Intermediate Hamiltonians for a power plus a logarithm in two dimensions

In the continuum in two dimensions, H = −∇² + V(r) (ħ = 1, mass ½), with V(r) = r² − ln r. Bound the lowest level E with m = 0 and with |m| = 1, by splitting off a solvable harmonic Hamiltonian H₀ and projecting the rest on N functions. Errors, in brackets, are relative to the kinetic energy.

Bounds are rounded outwards (lower ones down, upper ones up). Errors come from the printed numbers.

Write H = H₀ + W with W > 0. By Cauchy–Schwarz, W ≥ Σ|i⟩(B⁻¹)ᵢⱼ⟨j| for any N functions, where Bᵢⱼ = ⟨i|1/W|j⟩. Bazley takes H₀'s lowest eigenstates, so the levels are bounded below by those of an N×N matrix, but capped at the first level of H₀ that is left out. Ritz's upper bound uses ⟨i|W|j⟩ in place of B⁻¹. Integrals and eigenvalues are enclosed in interval arithmetic, and errors are measured from the middle of a validated node count's interval. The tables give that matrix's lowest eigenvalue, the cap, and the resulting bounds.

For m = 0, 2.21151 < E < 2.21152, with a kinetic energy near 0.789, and the next level is between 5.77555 and 5.77556, with a kinetic energy near 2.76. The base potential 0.64r² − 0.07 leaves W = 0.07 + 0.36r² − ln r. H₀'s levels begin 1.53, 4.73 and 7.93, and its first two reduced radial functions are √r e^(−2r²/5) and (1 − 4r²/5)√r e^(−2r²/5). In the first, ⟨1/W⟩ ≈ 1.736497, whose inverse 0.575872 replaces ⟨W⟩ ≈ 0.697036. For N = 2, with normalized functions, B ≈ [[1.736497, −0.07162266], [−0.07162266, 1.131754]] and B⁻¹ ≈ [[0.577379, 0.0365392], [0.0365392, 0.885897]].
N | matrix's lowest | cap | lower | Ritz | lower, next level
1 | 2.1059 | 4.73 | 2.105 (14%) | 2.228 (2.1%) | 4.73 (38%)
2 | 2.106999 | 7.93 | 2.106 (13%) | 2.227 (2.0%) | 5.61 (6.0%)
3 | 2.1516 | 11.13 | 2.151 (7.7%) | 2.2176 (0.77%) | 5.676 (3.6%)
4 | 2.1747 | 14.33 | 2.174 (4.8%) | 2.2143 (0.35%) | 5.696 (2.9%)
6 | 2.1914 | 20.73 | 2.191 (2.6%) | 2.2126 (0.14%) | 5.739 (1.3%)

Lowering the base to 0.64r² − 4.9 makes W more nearly constant, but lowers the caps. In its lowest state, ⟨1/W⟩ ≈ 0.181757, whose inverse 5.50185 replaces ⟨W⟩ ≈ 5.52704. For N = 2, with normalized functions, B ≈ [[0.18175713, −0.0014366489], [−0.0014366489, 0.17010236]] and B⁻¹ ≈ [[5.50221, 0.0464706], [0.0464706, 5.87921]].
N | matrix's lowest | cap | lower | Ritz | lower, next level
1 | 2.20185 | −0.1 | −0.10 (293%) | 2.228 (2.1%) | −0.10 (213%)
2 | 2.20161 | 3.1 | 2.2016 (1.3%) | 2.227 (2.0%) | 3.10 (97%)
3 | 2.20289 | 6.3 | 2.2028 (1.1%) | 2.2176 (0.77%) | 5.763 (0.45%)
4 | 2.20498 | 9.5 | 2.2049 (0.84%) | 2.2143 (0.35%) | 5.764 (0.42%)
6 | 2.20721 | 15.9 | 2.2072 (0.55%) | 2.2126 (0.14%) | 5.7684 (0.26%)
The cap sets the lower bound on E at N = 1.
The lowered base gives the better lower bound on E at N = 2, 3, 4 and 6.

For |m| = 1, 3.753547 < E < 3.753548, with a kinetic energy near 1.77, and the next level is between 7.52246 and 7.52247, with a kinetic energy near 3.76. With the base 0.64r² − 0.07, H₀'s levels begin 3.13, 6.33 and 9.53, and its first two reduced radial functions are r^(3/2) e^(−2r²/5) and (1 − 2r²/5)r^(3/2) e^(−2r²/5). In the first, ⟨1/W⟩ ≈ 1.80812, whose inverse 0.553061 replaces ⟨W⟩ ≈ 0.647036. For N = 2, with normalized functions, B ≈ [[1.808119, 0.4276176], [0.4276176, 1.112452]] and B⁻¹ ≈ [[0.608366, −0.233851], [−0.233851, 0.988806]].
N | matrix's lowest | cap | lower | Ritz | lower, next level
1 | 3.6831 | 6.33 | 3.683 (4.0%) | 3.778 (1.4%) | 6.33 (32%)
2 | 3.7232 | 9.53 | 3.723 (1.7%) | 3.7564 (0.16%) | 7.33 (5.1%)
3 | 3.7342 | 12.73 | 3.734 (1.1%) | 3.7553 (0.099%) | 7.488 (0.92%)
4 | 3.74405 | 15.93 | 3.7440 (0.54%) | 3.75421 (0.037%) | 7.489 (0.89%)
6 | 3.75023 | 22.33 | 3.7502 (0.19%) | 3.75371 (0.0092%) | 7.511 (0.30%)

Lowering the base to 0.64r² − 4.9 makes W more nearly constant, but lowers the caps. In its lowest state, ⟨1/W⟩ ≈ 0.1831938, whose inverse 5.45870 replaces ⟨W⟩ ≈ 5.47704. For N = 2, with normalized functions, B ≈ [[0.1831938, 0.008241167], [0.008241167, 0.1656544]] and B⁻¹ ≈ [[5.47094, −0.272175], [−0.272175, 6.05020]].
N | matrix's lowest | cap | lower | Ritz | lower, next level
1 | 3.75870 | 1.5 | 1.50 (127%) | 3.778 (1.4%) | 1.50 (160%)
2 | 3.75144 | 4.7 | 3.7514 (0.12%) | 3.7564 (0.16%) | 4.70 (75%)
3 | 3.75165 | 7.9 | 3.7516 (0.11%) | 3.7553 (0.099%) | 7.5191 (0.089%)
4 | 3.75237 | 11.1 | 3.7523 (0.070%) | 3.75421 (0.037%) | 7.5191 (0.089%)
6 | 3.75303999 | 17.5 | 3.75303 (0.029%) | 3.75371 (0.0092%) | 7.5208 (0.044%)
The cap sets the lower bound on E at N = 1.
The lowered base gives the better lower bound on E at N = 2, 3, 4 and 6.